Sturmian bounds for Li₂He₃H₃¹⁴⁺ as a piece of the triangular lattice

Nuclei 1–8, of charges 1, 3, 2, 1, 2, 3, 2, 1, are fixed in the xy plane at (0,4), (1,1), (1,3), (2,0), (2,2), (3,1), (3,3) and (4,4), with x in units of 0.25 and y in units of 0.25√3. An electron in ℝ³, at distances r₁, …, r₈ from them, has H = −½Δ − 1/r₁ − 3/r₂ − 2/r₃ − 1/r₄ − 2/r₅ − 3/r₆ − 2/r₇ − 1/r₈ in atomic units. We enclose its ground energy E.

Bounds are rounded outwards (lower ones down, upper ones up), and the ratios Mv/v up for E's lower bound and down for its upper one. Gaps and percentages of −E come from the printed bounds.

The point group C₂v makes the sites within {1,8}, {2,6} and {3,7} equivalent. The table gives the distances Rᵢⱼ, the potential of the other charges Zⱼ, and ⟨H⟩ (rounded up) in each nucleus's own 1s orbital. Distances, overlaps and matrices are shown rounded, but used unrounded.
site | to 1 | to 2 | to 3 | to 4 | to 5 | to 6 | to 7 | to 8 | Σ Zⱼ/Rᵢⱼ | 1s energy
1 | 0 | 1.32 | 0.5 | 1.80 | 1 | 1.5 | 0.866 | 1 | 14.1 | −10.1
2 | 1.32 | 0 | 0.866 | 0.5 | 0.5 | 0.5 | 1 | 1.5 | 17.7 | −20.6
3 | 0.5 | 0.866 | 0 | 1.32 | 0.5 | 1 | 0.5 | 0.866 | 18.4 | −17.0
4 | 1.80 | 0.5 | 1.32 | 0 | 0.866 | 0.5 | 1.32 | 1.80 | 18.4 | −10.9
5 | 1 | 0.5 | 0.5 | 0.866 | 0 | 0.5 | 0.5 | 1 | 23.2 | −19.5
Site 2 gives E ≤ −20.6, and merging all 15 units of charge gives E ≥ −112.5.

In the inner product of −½Δ + k²/2, k/rᵢ = Σₙ Pᵢₙ/n, where Pᵢₙ projects on the n² Sturmians of shell n about site i (hydrogen orbitals, all with exponent k). So H ≥ −k²/2 exactly when K = Σ ZᵢPᵢₙ/n is at most k (Birman–Schwinger). Past shell N, replacing 1/n by 1/(N+1) raises K and gives a lower bound on E, while replacing it by 0 gives an upper bound. As Σₙ Pᵢₙ = 1, either leaves a finite matrix.

For N = 1, K ≤ 7.5 + ½Σ ZᵢPᵢ₁, and that sum's nonzero eigenvalues are those of Mᵢⱼ = S(Rᵢⱼ)Zⱼ, with the overlap S(R) = (1+kR)e^(−kR). For a positive v, the top one lies between the least and greatest (Mv)ᵢ/vᵢ (Collatz–Wielandt). At k = 9.2, S(0.5) = 0.056, S(0.866) = 0.0031, S(1) = 0.0010 and the rest are under 0.0005. Here are M, with its columns summed over equivalent sites, and a v:
M | 1,8 | 2,6 | 3,7 | 4 | 5 | v | Mv/v
1 | 1.001 | <0.001 | 0.119 | <0.001 | 0.002 | 1 | 1.123
2 | <0.001 | 3.169 | 0.008 | 0.056 | 0.113 | 1 | 3.347
3 | 0.059 | 0.012 | 2.113 | <0.001 | 0.113 | 1 | 2.298
4 | <0.001 | 0.338 | <0.001 | 1 | 0.006 | 1 | 1.345
5 | 0.002 | 0.338 | 0.225 | 0.003 | 2 | 1 | 2.569
So K ≤ 7.5 + 3.347/2 ≤ 9.2, and E ≥ −42.32.
For the upper bound, K ≥ Σ ZᵢPᵢ₁. At k = 4.7, S(0.5) = 0.319, S(0.866) = 0.087, S(1) = 0.052, S(1.32) = 0.014, S(1.5) = 0.0070 and S(1.80) = 0.0020. Here are M, with its columns summed over equivalent sites, and a v:
M | 1,8 | 2,6 | 3,7 | 4 | 5 | v | Mv/v
1 | 1.052 | 0.064 | 0.812 | 0.002 | 0.104 | 0 | –
2 | 0.021 | 3.958 | 0.277 | 0.319 | 0.639 | 5 | 4.708
3 | 0.406 | 0.415 | 2.639 | 0.014 | 0.639 | 2 | 4.969
4 | 0.004 | 1.917 | 0.058 | 1 | 0.173 | 2 | 6.196
5 | 0.104 | 1.917 | 1.278 | 0.087 | 2 | 4 | 5.078
So K reaches 4.708 ≥ 4.7, and E ≤ −11.045.

More shells, with k tuned, give these bounds in interval arithmetic. Only functions invariant under C₂v are needed, as the ground state is positive.
N | functions | tail 15/(N+1) | lower | upper | gap/(−E) | time
1 | 5 | 15/2 | −41.5 | −11.4 | 124% | 30 ms
2 | 18 | 5 | −28.7 | −17.1 | 48% | 20 ms
3 | 44 | 15/4 | −25.8 | −20.8 | 21% | 30 ms
4 | 86 | 3 | −24.9 | −22.6 | 9.5% | 30 ms
6 | 236 | 15/7 | −24.47 | −23.96 | 2.1% | 90 ms
8 | 500 | 5/3 | −24.40 | −24.23 | 0.70% | 0.3 s
12 | 1498 | 15/13 | −24.363 | −24.319 | 0.18% | 3.4 s
13 | 1869 | 15/14 | −24.360 | −24.325 | 0.14% | 6.0 s
From N = 8 to 13 the gap falls like N^−3.3. The upper bound passes site 2's −20.6 by N = 3. An uncertified Ritz calculation in 425 Gaussians gives −24.346.

A cut only misprices the weight beyond it. Here, uncertified, are the N = 13 trial state's weights ⟨Pᵢₙ⟩ in percent, the Gaussians' ⟨1/rᵢ⟩ = −∂E/∂Zᵢ, and the same derivative of the N = 2 lower bound.
site | n=1 | 2 | 3 | 4 | 5 | 6 | 7 | n>7 | ⟨1/rᵢ⟩ | at N=2
1 | 0.1 | 1.3 | 6.3 | 16.6 | 25.5 | 23.5 | 12.8 | 13.9 | 0.861 | 1.99
2 | 31.6 | 37.6 | 22.9 | 5.1 | 1.4 | 0.5 | 0.2 | 0.7 | 2.69 | 4.09
3 | 5.2 | 16.6 | 29.5 | 27.1 | 13.1 | 3.8 | 1.8 | 2.9 | 1.51 | 2.08
4 | 4.5 | 22.4 | 37.3 | 22.6 | 7.4 | 2.8 | 1.1 | 1.9 | 1.62 | 2.40
5 | 37.8 | 39.1 | 18.6 | 2.1 | 1.1 | 0.3 | 0.2 | 0.8 | 2.88 | 2.95
So ⟨−½Δ⟩ ≈ −24.35 + 2×0.861 + 6×2.69 + 4×1.51 + 1.62 + 2×2.88 ≈ 6.9. Cutting only some sites from 8 shells to 2 drops the lower bound from −24.40 to −25.80 for {1,8} (5.8% of −E), −25.78 for {3,7} (5.7%), −24.76 for {2,6} (1.5%), −24.59 for {4} (0.78%) and −24.47 for {5} (0.29%).

Taking one nucleus away, with the others fixed, releases its repulsion less the rise in E:
removed | N | new E | repulsion lost | net energy released
1 | 8 | [−23.54, −23.41] | [14.131, 14.132] | [13.18, 13.35]
2 | 8 | [−18.224, −18.145] | [53.195, 53.196] | [46.98, 47.10]
3 | 8 | [−21.65, −21.47] | [36.749, 36.750] | [33.85, 34.08]
4 | 11 | [−22.827, −22.778] | [18.442, 18.443] | [16.860, 16.945]
5 | 11 | [−19.335, −19.265] | [46.309, 46.310] | [41.21, 41.32]
Losing nucleus 2 provably releases most among these.